Freezing one spin at a time: a lower bound for a hexagonal bipyramid in the Hubbard model

The eight sites have one orbital each, and the 18 bonds are 1–2–…–7, 1–6, 1–7, 1–8, 2–7, 2–8, 3–7, 3–8, 4–7, 4–8, 5–7, 5–8 and 6–8. The Hamiltonian is H = −t Σ hᵢⱼ + Σ εᵢnᵢ + U Σ nᵢ↑nᵢ↓, where hᵢⱼ = Σσ (c†ᵢσ cⱼσ + h.c.) hops along a bond. Here t = 1 and U = 3, so energies are in units of t. The site energy εᵢ is −3 on sites 7 and 8, and 0 elsewhere.

We bound E₀, the lowest energy of this finite lattice model with six electrons, from below using only 8×8 matrices.

Bounds are rounded outwards (lower ones down, upper ones up, after a tiny safety margin that can shift even round values), unless marked “about”. Gaps and percentages come from the printed numbers.

The one-electron levels are −6, −3, −1 (twice), 1 (three times) and 2, so six free electrons leave an open shell, with two in the two orbitals at −1. Minimizing the one-body part and the interaction separately gives about −20.00. From above, the best determinant found, with Sᶻ = 1, gives −15.964 and a Lanczos vector of spin 1 over 3136 determinants gives E₀ ≤ −16.189, a correlation energy of 0.225.

Every multiplet has a state with three electrons of each spin. Write H = H↑ + H↓, where H↑ has the up spins' one-body terms and half of the interaction. The down electrons don't move in H↑ (a Falicov–Kimball model), so its minimum is found by freezing them on three sites, raising those by 1.5, and filling the lowest three levels. H↓ has the same minimum. There are 56 patterns, in 7 symmetry classes, and all were bounded in interval arithmetic in <0.01 s. A bond is cut if just one of its ends holds a frozen electron.

frozen on | equivalent patterns | bonds cut | moving electrons there | energy ≥
{1, 2, 4} | 12 | 10 | 0.25 | −9.5135
{1, 2, 3} | 6 | 8 | 0.34 | −9.2355
{1, 3, 5} | 2 | 12 | not unique | −9.2232
{1, 4, 7} | 6 | 10 | 0.79 | −8.7076
{1, 2, 7} | 12 | 8 | 0.83 | −8.5614
{1, 3, 7} | 12 | 10 | 0.88 | −8.5265
{1, 7, 8} | 6 | 12 | 1.53 | −7.6164

With {1, 2, 4} frozen, the filled levels are −5.728, −3 and −0.785, and the next is −0.014. Before rounding, the filled levels add up to the table's first energy, so E₀ ≥ 2×(−9.5135) = −19.0270. That closes 26% of the distance from −20.00 to the upper bound and leaves 1261% of the correlation energy.

Nothing yet makes the frozen and the moving electrons share one density, as the two spins do at Sᶻ = 0 in any multiplet. Adding Σ wᵢ(nᵢ↑ − nᵢ↓) to H↑ and subtracting it from H↓ leaves H unchanged, and keeps the halves mirror images. A moving electron now pays wᵢ and a frozen one −wᵢ. The table gives mean densities per spin and site for the pattern above, each rounded on its own, and tuned values of w, with w₁ = 0.

equivalent sites | frozen | moving | trial state | w
1, 2, 3, 4, 5, 6 | 1/2 | 0.23 | 0.26 | 0
7, 8 | 0 | 0.81 | 0.72 | 0.95

lowest patterns now | bonds cut | filled levels' sum ≥ | Σw over the pattern | energy ≥
{1, 4, 7} | 10 | −7.2927 | 0.95 | −8.2427
{1, 7, 8} | 12 | −6.3382 | 1.9 | −8.2382
{1, 2, 7} | 8 | −7.1547 | 0.95 | −8.1047
{1, 3, 7} | 10 | −7.1054 | 0.95 | −8.0554
{1, 2, 4} | 10 | −8.0070 | 0 | −8.0070
{1, 2, 3} | 8 | −7.7359 | 0 | −7.7359

So E₀ ≥ 2×(−8.2427) = −16.4854, and the gap shrinks by 90%, to 132% of the correlation energy. For other U and electron numbers N the same steps give:

U | N | a lowest pattern at w = 0 | bonds cut | E₀ ≥ | with tuned w | E₀ ≤ (determinant)
−4 | 6 | {1, 7, 8} | 12 | −28.964 | −28.416 | −27.709
0.5 | 6 | {1, 2, 4} | 10 | −19.798 | −19.345 | −19.301
2 | 6 | {1, 2, 4} | 10 | −19.295 | −17.507 | −17.270
4 | 6 | {1, 2, 4} | 10 | −18.799 | −15.824 | −14.693
8 | 6 | {1, 2, 4} | 10 | −18.149 | −14.581 | −12.119
16 | 6 | {1, 2, 4} | 10 | −17.460 | −13.302 | −10.772
3 | 2 | {1} | 4 | −11.826 | −11.570 | −11.443
3 | 4 | {1, 2} | 6 | −17.653 | −15.050 | −14.519
3 | 8 | {1, 2, 3, 5} | 12 | −18.099 | −16.422 | −15.437
3 | 10 | {1, 2, 3, 4, 5} | 12 | −13.152 | −12.254 | −11.088
3 | 12 | {1, 2, 3, 4, 5, 6} | 12 | −6.001 | −5.567 | −4.999